Closing an energy window from both sides: 7 electrons in 6 orbitals of the aminomethyl radical with its H3–C–N–H5 dihedral at 150°

The aminomethyl radical (CH₄N, SMILES [CH2]N), turned about its C–N bond so that the dihedral H3–C–N–H5 is 150° (from 41°). Bond lengths in Å: C–N 1.39; N–H5 1.01. We keep 7 electrons in 6 localized ROHF/def2-SVP orbitals of the doublet, and freeze the other 10. Filled in the mean field: 1 = σ(C–N), 2 = σ(N–H5), 3 = sp(N). Half filled: 4 = p(C). Empty: 5 = σ*(N–H5), 6 = σ*(C–N).

H = Σ h_pq E_pq + ½ Σ (pq|rs)(E_pq E_rs − δ_qr E_ps), where E_pq = a_p†a_q + b_p†b_q, and a and b annihilate up and down electrons. Our bounds are for this finite model, defined by these rounded integrals, with h_pq = h_qp, (pq|rs) = (qp|rs) = (rs|pq) and all others zero. Repulsion integrals under 15 were replaced by their mean field. All energies are in millihartree.
h11 = −4071, h22 = −3805, h33 = −3496, h44 = −2477, h55 = −2717, h66 = −2865, h12 = −193, h13 = −100, h14 = −21, h15 = −57, h16 = 421, h23 = −99, h24 = 57, h25 = −553, h26 = 79, h34 = 77, h35 = −1, h36 = 8, h46 = −104
(11|11) = 783, (11|22) = 476, (11|33) = 541, (11|44) = 459, (11|55) = 455, (11|66) = 692, (22|22) = 763, (22|33) = 534, (22|44) = 292, (22|55) = 676, (22|66) = 457, (33|33) = 677, (33|44) = 314, (33|55) = 505, (33|66) = 513, (44|44) = 552, (44|55) = 277, (44|66) = 479, (55|55) = 663, (55|66) = 438, (66|66) = 674
(12|12) = 22, (13|13) = 44, (14|14) = 25, (15|15) = 20, (16|16) = 164, (23|23) = 41, (25|25) = 165, (26|26) = 21, (35|35) = 28, (36|36) = 28, (46|46) = 30, (56|56) = 20
(11|12) = 19, (11|16) = −50, (11|25) = 119, (11|26) = −30, (11|35) = −23, (11|36) = −20, (11|46) = 20, (22|12) = 28, (22|15) = 29, (22|16) = −114, (22|24) = −44, (22|25) = 54, (22|34) = −30, (22|35) = 23, (22|36) = 24, (22|46) = 17, (33|13) = 33, (33|16) = −129, (33|23) = 31, (33|24) = −18, (33|25) = 135, (33|34) = −42, (33|46) = 18, (33|56) = 23, (44|14) = 21, (44|16) = 86, (44|24) = 22, (44|25) = 33, (44|26) = −20, (44|34) = 26, (44|36) = −16, (44|45) = −17, (55|12) = 17, (55|15) = 21, (55|16) = −114, (55|24) = −38, (55|25) = 21, (55|34) = −28, (55|35) = 20, (55|36) = 16, (55|45) = 15, (55|46) = 16, (66|16) = −22, (66|25) = 118, (66|26) = −23, (66|35) = −16, (66|36) = −16
(12|15) = 17, (12|26) = −16, (12|56) = −16, (13|23) = 15, (13|36) = −25, (14|46) = 23, (15|56) = −18, (16|24) = 16, (16|25) = −56, (16|34) = 25, (23|35) = 25, (25|45) = −15, (26|56) = 17

We want a narrow window on the energy E of the lowest doublet. Is the lower bound or the trial state more at fault? The variational 2-RDM (two-electron reduced density matrix) lower bound, or bootstrap, is a semidefinite program. Its unknowns are the one- and two-body moments (expectation values), and it minimizes ⟨H⟩ under conditions that the true state meets. The moments that it finds, the minimizer, need not be those of any state. They can be taken real, and averaged over spin rotations. For an open shell, averaging over rotations makes the program smaller but the bound weaker. We start with the sum rules ⟨N⟩ = 7, ⟨E_pq N⟩ = 7⟨E_pq⟩ and ⟨S²⟩ = ¾, and with ⟨O†O⟩ ≥ 0 for every O that removes two electrons (the P condition), adds two (Q) or moves one (G). At each step we try further conditions, going on to larger ones, up to a limit, if none gains much. We shortlist them by their results, and from that list keep the cheapest that gains at least half as much as the best. We then try some larger trial states, and take the smallest that would gain more than that condition did. As if full CI were out of reach, we allow at most 178 coefficients.

For orbital 1, say, α1 = a1†a1, β1 = b1†b1, α1′ = 1 − α1, n1 = E11, m1 = 2 − n1, q1 = n1 − 1, S1 is its spin, and s1 and d1 project on single and double occupation. A configuration lists the number of electrons in each orbital. The upper bound comes from a cheap configuration-interaction (CI) trial state, here CI in the configurations 222100, 202120, 022102, 112111, 122101, 121201 and 220120, at −14935.456. Its main configurations, with their weights rounded down, are 222100 98.4%, 202120 0.69%, 022102 0.51%, 112111 0.17%, 122101 0.09%, 121201 0.04%. We start from the minimizer's likeliest configuration, and add others, now and later, in order of their gains in perturbation theory. Numbers are computed in floating point unless they are called proved. Proved bounds are rounded outwards. Unproved energies and gains can be off by 1 in their last digit, as we round them so that they add up. Working uses the printed numbers, an expectation value given without working uses the unrounded moments, and a 0 may be a small number rounded.

Step 1. P, Q and G give −14941.165, which leaves a gap of 5.709. We show a few of the moments, rounded, in units of 10⁻⁴. We mostly pick ones that differ a lot from the trial state's, or that a test below depends on.
moment | meaning | trial state | minimizer
d6 | σ*(C–N) doubly occupied | 51 | 80
q4 | excess electrons in p(C) | 4 | 24
m3q4 | holes in sp(N) times excess electrons in p(C) | 4 | 29
n5n6 | electrons in σ*(N–H5) times electrons in σ*(C–N) | 17 | 102
S4·S5 | spin correlation of p(C) and σ*(N–H5) | 0 | 21
E61 | an electron from σ(C–N) to σ*(C–N) | 25 | 8
E41E64 | electrons from σ(C–N) to p(C) and from p(C) to σ*(C–N) | −412 | −926
Against the trial state, the minimizer changes the terms of H that move no electrons by +8.09. Among the others, it saves most on moving an electron from σ(C–N) to σ*(C–N) (−2.92), then a pair from σ(C–N) to σ*(C–N) (−1.55), then a pair from sp(N) to σ*(C–N) (−1.48).

Erdahl's T1 condition is ⟨O†O + OO†⟩ ≥ 0 for any sum O of products of three annihilators. The three-body terms cancel. T2 is like T1, but for products of a creator followed by two annihilators. The negative eigenvalues of the whole T1 matrix, over spin orbitals, add up to −523 in those units, with most weight on products of the orbitals 146 (20%), 245 (10%), 125 (9%) and 126 (9%). Those of T2 add up to −2545, led by 6†46 (6%), 6†16 (6%), 6†25 (5%) and 5†16 (5%).

To find the numbered tests, we scan thousands of simple inequalities at the minimizer, and pick a few that it breaks, favouring short ones with a large estimated gain.

(1) X = α4 + β4 + α6 − β3′ − 1 takes integer values, so X(X − 1) ≥ 0.
⟨½X(X − 1)⟩ = ⟨1 + 2 β3′ − α4 − β4 − α6 − β3′α4 − β3′β4 − β3′α6 + α4β4 + α4α6 + β4α6⟩ = 10000 + 2(19) − 5012 − 5012 − 87 − 16 − 18 − 10 + 27 + 38 + 43 = −9, which is impossible. The trial state gives 3.6. Mixing in 9/12.6 ≈ 71% of the trial state would repair it, so alone it can close at most that much of the gap.

(2) This tests the amplitude for moving an electron from σ(C–N) to σ*(C–N) with the T2 operators u = b6†a1a6 and v = b4†a4a6, writing (u,v) for ⟨u†v + vu†⟩.
(u,u) = ⟨α1α6β6′ + α1′α6′β6⟩ = ⟨α6 − α1′α6 + α1′β6 − α6β6⟩ = 87 − 83 + 75 − 80 = −1, which is already impossible
(v,v) = ⟨α4β4′α6 + α4′β4α6′⟩ = ⟨β4 − α4β4 + α4α6 − β4α6⟩ = 5012 − 27 + 38 − 43 = 4980
(u,v) = ⟨−a4†b6†b4a1⟩ = 310
For O = 20u − v, (O,O) = 400(−1) + 4980 − 40(310) = −7820, which is impossible. The trial state gives 2192. So alone it can close at most 7820/10012 ≈ 78% of the gap.

Braces limit O to some orbitals. Doublet or quartet limits O to that spin. We can ask that a few orbitals have a positive reduced density matrix, with only the electron numbers and spins that the other orbitals can complete. Its higher moments are new unknowns, shared with any other condition on those orbitals.
A condition's cost is its number of Lagrange multipliers: one for an equation or inequality, and r(r + 1)/2 for each spin block with r rows, which makes 2034 for P, Q and G. Its least eigenvalue is that of its matrix at the current minimizer, in the moments' units, with a row for each distinct product of operators. Its gain is the rise in the bound when we add it and solve again. A density matrix has a row for each allowed state. Higher moments are chosen to make the least eigenvalue as large as possible, even where kept conditions share them.
To search for good orbitals for a type of condition, we estimate the gains of many choices, solve with up to three of the most promising, and list the best. Other candidates may just take the orbitals of a numbered test. In all we solve with 12 conditions, and list 8.
condition | cost | least eigenvalue | gain
(1) alone | 1 | – | 0.039
(2) alone | 1 | – | 0.540
(2) with any coefficients | 3 | −20 | 0.546
density matrix of {1,4,6} | 104 | −4.2 | 1.925
density matrix of {3,4,6} | 104 | −0.74 | 0.151
T1 on {1,3,4,6} | 220 | −38 | 1.200
quartet T2 on {1,2,5,6} | 300 | −17 | 0.590
density matrices of {1,4,6}, {1,5,6} and {2,5,6} | 312 | −4.2 | 2.252
We keep the density matrix of {1,4,6}, and the gap falls to 3.784.

We can also lower the upper bound. The trial state has 13 coefficients, one for each spin-adapted configuration, and we try some with more.
trial state | coefficients | fall in energy
the same CI with 220102 and 002122 added | 15 | 0.575
the same CI with 220102, 002122, 212020, 112201, 112120, 112102, 202102 and 022120 added | 24 | 1.514
CI with at most one singly occupied orbital | 60 | −4.580
multireference CISD (up to two electrons moved from 222100, 202120 or 022102) | 168 | 1.919
The condition gained more, so the trial state stays.

Step 2. The unit is now 10⁻⁵.
moment | meaning | trial state | minimizer
d5 | σ*(N–H5) doubly occupied | 721 | 891
m3 | holes in sp(N) | 93 | 320
n5n6 | electrons in σ*(N–H5) times electrons in σ*(C–N) | 173 | 878
S2·S5 | spin correlation of σ(N–H5) and σ*(N–H5) | −129 | −115
E52² | a pair from σ(N–H5) to σ*(N–H5) | −16549 | −17411

The negative eigenvalues of T1 add up to −3404, led by 245 (13%), 125 (12%), 235 (10%) and 146 (7%). Those of T2 add up to −15010, led by 6†25 (6%), 5†16 (4%), 5†25 (4%) and 4†25 (4%).

(3) The spin of σ(N–H5) can couple to σ*(N–H5) only while that holds one electron, and S2·S5 is −¾ in a singlet and ¼ in a triplet. So S2·S5 ≥ −¾ s5.
⟨¾ s5 + S2·S5⟩ = ¾(127) + (−115) = −19.75, which is impossible. The trial state gives 0.6.

(4) W = 3 S2·S5 − S1·S5 vanishes unless σ*(N–H5) has an unpaired electron. If only orbital 2 has one too, W ≥ −9/4, and if only 1 has, W ≥ −¼. If both have, W is ½ in the quartet and −½ ± ½√13 in the doublets. So, rounding down, W ≥ −(19/8) s5.
⟨(19/8) s5 + 3 S2·S5 − S1·S5⟩ = (19/8)(127) + 3(−115) − 57 ≈ −100, which is impossible. The trial state gives 15.

Three sets in braces give the orbitals for each of O's three factors.
We solve with 21 conditions, and list 9. From a long list like this one we also drop some at random, but never the best of all.
condition | cost | least eigenvalue | gain
(4) alone | 1 | – | 0.022
density matrix of {2,5} | 15 | −4.1 | 0.037
(3) for every choice of orbitals | 30 | – | 0.021
density matrix of {1,2,5} | 104 | −5.0 | 0.172
density matrices of {1,4,6}, {1,5,6} and {2,5,6} | 312 | −12 | 0.327
density matrix of {1,2,5,6} | 846 | −5.1 | 0.821
T1 on {1,2,3,5,6} | 875 | −134 | 0.613
density matrices of {1,2,5,6} and {2,3,4,5} | 1692 | −6.1 | 1.199
T2 on {1,2,5,6}†{1,5,6}{2,5,6} | 1896 | −167 | 0.441
The last addition has cut the gain of the density matrices of {1,4,6}, {1,5,6} and {2,5,6} from 2.252 to 0.327. We keep the density matrix of {1,2,5,6}, and the gap falls to 2.963.

trial state | coefficients | fall in energy
the same CI with 220102 and 002122 added | 15 | 0.575
CI with a fixed number of electrons in each group of orbitals (2 in {1,6}, 2 in {2,5}, 3 in {3,4}) | 34 | −0.030
multireference CISD (up to two electrons moved from 222100, 202120 or 022102) | 168 | 1.919
CISDT (up to three electrons moved from 222100) | 172 | 1.657
We move to multireference CISD (up to two electrons moved from 222100, 202120 or 022102), at −14937.375, and the gap falls to 1.044.

Step 3. The unit is now 10⁻⁴.
moment | meaning | trial state | minimizer
d5 | σ*(N–H5) doubly occupied | 80 | 84
S2·S4 | spin correlation of σ(N–H5) and p(C) | 0 | −17
S4·S5 | spin correlation of p(C) and σ*(N–H5) | 0 | 21
E54m4 | an electron from p(C) to σ*(N–H5), times holes in p(C) | 17 | −23
E61E42 | electrons from σ(C–N) to σ*(C–N) and from σ(N–H5) to p(C) | −139 | −249
Against the trial state, the minimizer changes the terms of H that move no electrons by +2.27. Among the others, it saves most on moving two electrons from σ(C–N) and σ(N–H5) to p(C) and σ*(C–N) (−0.35), then a pair from σ(N–H5) to σ*(N–H5) (−0.34), then two electrons from σ(C–N) and σ(N–H5) to σ*(N–H5) and σ*(C–N) (−0.34).

The negative eigenvalues of T1 add up to −196, led by 245 (22%), 356 (9%), 146 (9%) and 256 (8%). Those of T2 add up to −808, led by 5†45 (7%), 4†25 (7%), 2†24 (4%) and 3†34 (4%).

(5) This tests the amplitude for moving an electron from p(C) to σ*(N–H5) with the T2 operators u = b5†b4a5, v = b2†a2b4 and w = b5†a4b4.
(u,u) = ⟨β4α5β5′ + β4′α5′β5⟩ = ⟨β5 + β4α5 − β4β5 − α5β5⟩ = 94 + 42 − 56 − 84 = −4, which is already impossible
(v,v) = ⟨α2β2′β4 + α2′β2β4′⟩ = ⟨α2′ − α2′β2′ − α2′β4 + β2′β4⟩ = 89 − 77 − 41 + 52 = 23
(w,w) = ⟨α4β4β5′ + α4′β4′β5⟩ = ⟨β5 + α4β4 − α4β5 − β4β5⟩ = 94 + 15 − 42 − 56 = 11
(u,v) = ⟨a2†b5†b2a5⟩ = 9
(u,w) = ⟨−a5†a4β4 + a5†a4β5⟩ = −10 + 0 = −10
(v,w) = ⟨−a2†b5†b2a4⟩ = 4
For O = 2u − v + w, (O,O) = 4(−4) + 23 + 11 − 4(9) + 4(−10) − 2(4) = −66, which is impossible. The trial state gives 23.6.

(6) The spin of p(C) can couple to σ*(N–H5) only while that holds one electron. So S4·S5 ≤ ¼ s5.
⟨¼ s5 − S4·S5⟩ = ¼(20) − 21 = −16, which is impossible. The trial state gives 4.5.

We solve with 9 conditions, and list 8.
condition | cost | least eigenvalue | gain
density matrix of {4,5} | 15 | −10 | 0.057
density matrix of {2,4,5} | 104 | −2.7 | 0.192
(5) for every choice of orbitals | 120 | – | 0.053
density matrices of {1,2,4,5} and {2,3,4,5} | 1692 | −0.83 | 0.445
density matrices of {1,2,5,6} and {2,3,4,5} | 1692 | −0.83 | 0.378
quartet T2 on {1,2,3,4}†{1,3,4,5,6}{2,3,4,5,6} | 1830 | −11 | 0.201
doublet T2 on {1,2,3,4,5,6}†{4}{1,2,3,4,5,6} | 2211 | −28 | 0.227
all of T1 | 2695 | −28 | 0.521
We keep the density matrices of {1,2,4,5} and {2,3,4,5}, and the gap falls to 0.599.

trial state | coefficients | fall in energy
the same CI with 120121, 210112 and 111211 added | 177 | 0.005
The condition gained more, so the trial state stays.

Step 4.
moment | meaning | trial state | minimizer
m3 | holes in sp(N) | 20 | 26
s4 | p(C) singly occupied | 9988 | 9983
m3n5 | holes in sp(N) times electrons in σ*(N–H5) | 13 | 22
E51E62 | electrons from σ(C–N) to σ*(N–H5) and from σ(N–H5) to σ*(C–N) | −379 | −358
E61E42 | electrons from σ(C–N) to σ*(C–N) and from σ(N–H5) to p(C) | −139 | −208

The negative eigenvalues of T1 add up to −60, led by 356 (14%), 256 (10%), 245 (8%) and 445 (7%). Those of T2 add up to −261, led by 1†35 (6%), 3†12 (5%), 2†36 (5%) and 3†36 (4%).

T2′ extends T2 by letting each of its two squares add its own single annihilators, on any of the same orbitals, to O.
We solve with 7 conditions, and list 4.
condition | cost | least eigenvalue | gain
T2′ on {1,3,6} | 606 | −0.92 | 0.009
all of T1 | 2695 | −5.7 | 0.176
quartet T2 on {1,2,3,4,6}†{1,3,4,5,6}{2,3,4,5,6} | 2850 | −3.7 | 0.095
doublet T2 on {1,2,3,4,6}†{1,3,4}{1,3,4,6} | 2850 | −3.5 | 0.047
We keep all of T1, and the gap falls to 0.423.

trial state | coefficients | fall in energy
the same CI with 120121, 210112 and 111211 added | 177 | 0.005
The condition gained more, so the trial state stays.

Step 5.
moment | meaning | trial state | minimizer
m3 | holes in sp(N) | 20 | 24
s4 | p(C) singly occupied | 9988 | 9984
n5n6 | electrons in σ*(N–H5) times electrons in σ*(C–N) | 20 | 27
E51E62 | electrons from σ(C–N) to σ*(N–H5) and from σ(N–H5) to σ*(C–N) | −379 | −355
E61E42 | electrons from σ(C–N) to σ*(C–N) and from σ(N–H5) to p(C) | −139 | −194
Against the trial state, the minimizer changes the terms of H that move no electrons by +1.01. Among the others, it saves most on moving two electrons from σ(C–N) and σ(N–H5) to σ*(N–H5) and σ*(C–N) (−0.21), then two electrons from σ(C–N) and σ(N–H5) to p(C) and σ*(C–N) (−0.18), then two electrons from σ(C–N) and sp(N) to p(C) and σ*(C–N) (−0.16).

The whole T1 matrix has hardly any negative part. The negative eigenvalues of T2 add up to −57, led by 2†36 (6%), 3†12 (6%), 2†26 (5%) and 5†25 (5%).

We solve with 12 conditions, and list 7.
condition | cost | least eigenvalue | gain
density matrices of {1,2,3}, {1,3,4}, {1,3,5} and {1,3,6} | 416 | −0.04 | 0.010
T2′ on {1,2,3} | 606 | 1.8 | 0.000
density matrix of {1,2,4,6} | 846 | −0.04 | 0.079
T1 on {1,2,3,4,5} | 875 | 0.17 | 0.000
quartet T2 on {1,2,3,4,6}†{1,3,4,5,6}{2,3,4,5,6} | 2850 | −0.83 | 0.014
quartet T2 | 4095 | −1.3 | 0.038
T2′ on {1,2,3,4,6} | 10455 | −2.1 | 0.068
We keep the density matrix of {1,2,4,6}, and the gap falls to 0.344.

trial state | coefficients | fall in energy
the same CI with 120121, 210112 and 111211 added | 177 | 0.005
The condition gained more, so the trial state stays.

We stop here, as the conditions' gains have become small next to their total so far.

These five additions cost 6183. Leaving out each addition in turn would lose 0.000, 0.066, 0.115, 0.142 and 0.079. So the density matrix of {1,4,6} could now be dropped. For comparison, with the last trial state, P, Q and G would leave 1.171 with all of T1 at a cost of 2695, or 0.064 with all of T2′ at a cost of 30201.

For the member of the multiplet with Sz = S, which S₊ annihilates, instead of the average over rotations, P, Q and G alone would cost 5772 and leave an energy gap of 1.328.

For the conditions that we kept, the Lagrange multipliers write H as a constant plus terms with nonnegative expectation values (a sum-of-squares certificate, too long to print). Rounding them and the trial state, checking in exact arithmetic and rounding the result outwards proves −14937.720 ≤ E ≤ −14937.375.
Evaluating the certificate in the trial state shows where the remaining gap is, rounded so as to add up: 0.013 in P, 0.014 in Q, 0.166 in G, 0.021 in the density matrix of {1,2,5,6}, 0.039 in the density matrices of {1,2,4,5} and {2,3,4,5}, 0.074 in all of T1 and 0.017 in the density matrix of {1,2,4,6}. The other condition has under 0.001. Full CI, which is affordable here, gives −14937.382, so 0.007 of the gap is the trial state's own error.